The lowest energy per electron in the attractive Hubbard model on the Shastry–Sutherland lattice

Spin-½ electrons move on an infinite two-dimensional lattice with sites A, B, C and D in each cell. Each cell's bonds, with the far end's cell offset in brackets, are of two types:
  α (sides): A–B, A–C, B–D, C–D, B–A(1,0), D–C(1,0), C–A(0,1), D–B(0,1), with t = 1
  β (dimers): A–D, B–C(1,−1), with t = 1.4
Each site has five bonds.

  H = −Σ_bonds t T_ij + Σ_sites U d_i,

with T_ij = Σ_σ (c†_iσ c_jσ + h.c.), n_i = n_i↑ + n_i↓ and d_i = n_i↑ n_i↓. Here U = −4. What is the least x = x_c for which H + xN ≥ 0 at every electron number N? Then −x_c is the infimum of the energy per electron.

Bounds are rounded outwards (lower ones down, upper ones up), and Lanczos's values of Δ up. Percentages come from the printed bounds.

A lower bound on x_c. A pair of energy Δ shows that x_c ≥ −Δ/2. At wave vector k the one-electron levels solve ε⁴ − (11.92 + 4 cos k₁ + 4 cos k₂)ε² + (11.2 + 11.2 cos k₁ + 11.2 cos k₂ + 5.6 cos(k₁ + k₂) + 5.6 cos(k₁ − k₂))ε + 7.8416 − 7.84 cos k₁ − 7.84 cos k₂ + 2 cos 2k₁ − 11.84 cos(k₁ + k₂) − 11.84 cos(k₁ − k₂) + 2 cos 2k₂ = 0. Apply c†_A↑ c†_A↓ + c†_B↑ c†_B↓ + c†_C↑ c†_C↓ + c†_D↑ c†_D↓, summed over the cells R with phase exp(ik·R) at k = (0, 0), to the empty lattice. Lanczos's recursion from this state has the diagonal elements −4, −420/149, ≈−3.2602, ≈−1.5673, ≈−3.1462 and squared couplings 23.84, ≈16.001, ≈18.455, ≈19.036. Numbers marked ≈ are rounded from exact fractions, which the later steps use. Two vectors give Δ = −508/149 − √(7744/22201 + 23.84) ≤ −8.3276, and further ones −9.5999, −10.1188 and −10.3946.
A larger basis has every configuration, up to translation, that H reaches in a few steps from a pair within one site. With 132 of them, the lowest Δ is about −10.194 at k = (0, 0), −9.830 at (0, π/2), −8.798 at (0, π), −9.871 at (π/3, π/3), −8.966 at (2π/3, 2π/3), −8.506 at (π, π/2) and −7.953 at (π, π). At k = (0, 0) the proved bounds are:
steps | configurations | x_c is at least
1 | 24 | 4.1638
2 | 68 | 4.8477
3 | 132 | 5.0969
4 | 216 | 5.2204
6 | 452 | 5.3220
8 | 772 | 5.3616
One electron at k = (0, 0) has energy at most −5.4000, so x_c ≥ 5.4, which is better.

An upper bound. Spread the terms of one cell of H + xN over equivalent places in a cluster operator h, or in several (I, II, …). The whole is then a positive sum of symmetric copies of these, so if the empty state is lowest in each, it is an exact ground state. The table has the least x for which this was proved, with each type of term's total shared equally and with the shares optimized. In equal sharing, each of several clusters counts once for every symmetric copy that it has per cell. All sites are equivalent. Sites are named by position, so B10 is site B of cell (1,0).
row | sites | bonds | equal weights | optimized | excess over 5.4 | seconds
(a) | A00 D00; A00 B00 | 1β; 1α | 8.072 | 6.492 | 20% | <0.1
(b) | A00 B00 D00 | 2α 1β | 6.212 | 6.185 | 15% | <0.1
(c) | A00 B00 C00 D00 | 4α 1β | 6.312 | 6.020 | 11% | <0.1
(d) | A00 B00 D00 B01 C10 | 4α 2β | 6.437 | 5.914 | 9.5% | 0.1
(e) | A00 B00 C00 D00 B01 | 5α 1β | 7.010 | 5.914 | 9.5% | 0.2
(f) | A00 B00 C00 D00 B01 C10 | 6α 2β | 6.522 | 5.840 | 8.1% | 0.3
(g) | A01 B01 D01 B02 C10 A11 C11 | 7α 3β | 6.237 | 5.795 | 7.3% | 2
(h) | B01 C10 A11 B11 C11 D11 B12 | 7α 2β | 6.900 | 5.790 | 7.2% | 1
(i) | B01 C10 A11 B11 C11 D11 B12 C21 | 8α 3β | 6.738 | 5.750 | 6.5% | 3

Row (a), with sites numbered from 1 as listed, has bonds β 12 in I and α 12 in II. At x = 6.5, take
  h on I = −2.8 T_12 − 4.148(d_1 + d_2)/2 + 6.739(n_1 + n_2)/2.
  h on II = −8 T_12 − 11.852(d_1 + d_2)/2 + 19.261(n_1 + n_2)/2.
With 1, 2, … electrons the lowest levels are all positive: about 0.57, 0.007, 5.23, 9.33 on I; 1.63, 0.03, 14.97, 26.67 on II. So x_c ≤ 6.5. The table's 6.492 has a separate certificate, not shown, with less rounded coefficients.

Row (b) has bonds α 12 23, β 13. At x = 6.19, take
  h = −8(T_12 + T_23)/2 − 2.8 T_13 − 9.379(d_1 + d_3)/2 − 6.621 d_2 + 15.243(n_1 + n_3)/2 + 9.517 n_2.
The levels are all positive: about 1.04, 0.01, 8.86, 15.21, 26.18, 33.52. So x_c ≤ 6.19. The table's 6.185 has a separate certificate.

Row (d) has bonds α 12 23 34 35, β 13 45. At x = 5.92, take
  h = 0.349 T_12 − 2.544 T_23 − 5.805(T_34 + T_35)/2 − 2.463 T_13 − 0.337 T_45 − 0.887 d_1 − 0.95 d_2 − 10.058 d_3 − 4.105(d_4 + d_5)/2 + 1.977 n_1 + 2.072 n_2 + 12.87 n_3 + 6.761(n_4 + n_5)/2.
The levels are all positive: about 0.36, 0.01, 1.49, 2.48, 4.67, 6.30, 9.33, 11.11, 23.87, 31.36. So x_c ≤ 5.92. The table's 5.914 has a separate certificate.

Row (f) has bonds α 12 13 24 34 45 46, β 14 56. At x = 5.84, take
  h = 0.203(T_12 + T_13)/2 − 3.998(T_24 + T_34)/2 − 4.205(T_45 + T_46)/2 − 2.549 T_14 − 0.251 T_56 − 1.302 d_1 − 2.047(d_2 + d_3)/2 − 9.724 d_4 − 2.927(d_5 + d_6)/2 + 2.352 n_1 + 3.705(n_2 + n_3)/2 + 12.504 n_4 + 4.799(n_5 + n_6)/2.
The levels are all positive: about 0.26, 0.0006, 1.63, 2.61, 4.21, 5.26, 7.12, 8.29, 10.48, 11.71, 23.95, 30.72. So x_c ≤ 5.84.

Row (i) is best, and equal weights reach only 6.212. Result: 5.4 ≤ x_c ≤ 5.75. So no larger complex can lie more than 0.35 per electron below the best of the trial states. The upper bound comes from row (i), by a separate certificate that is not shown.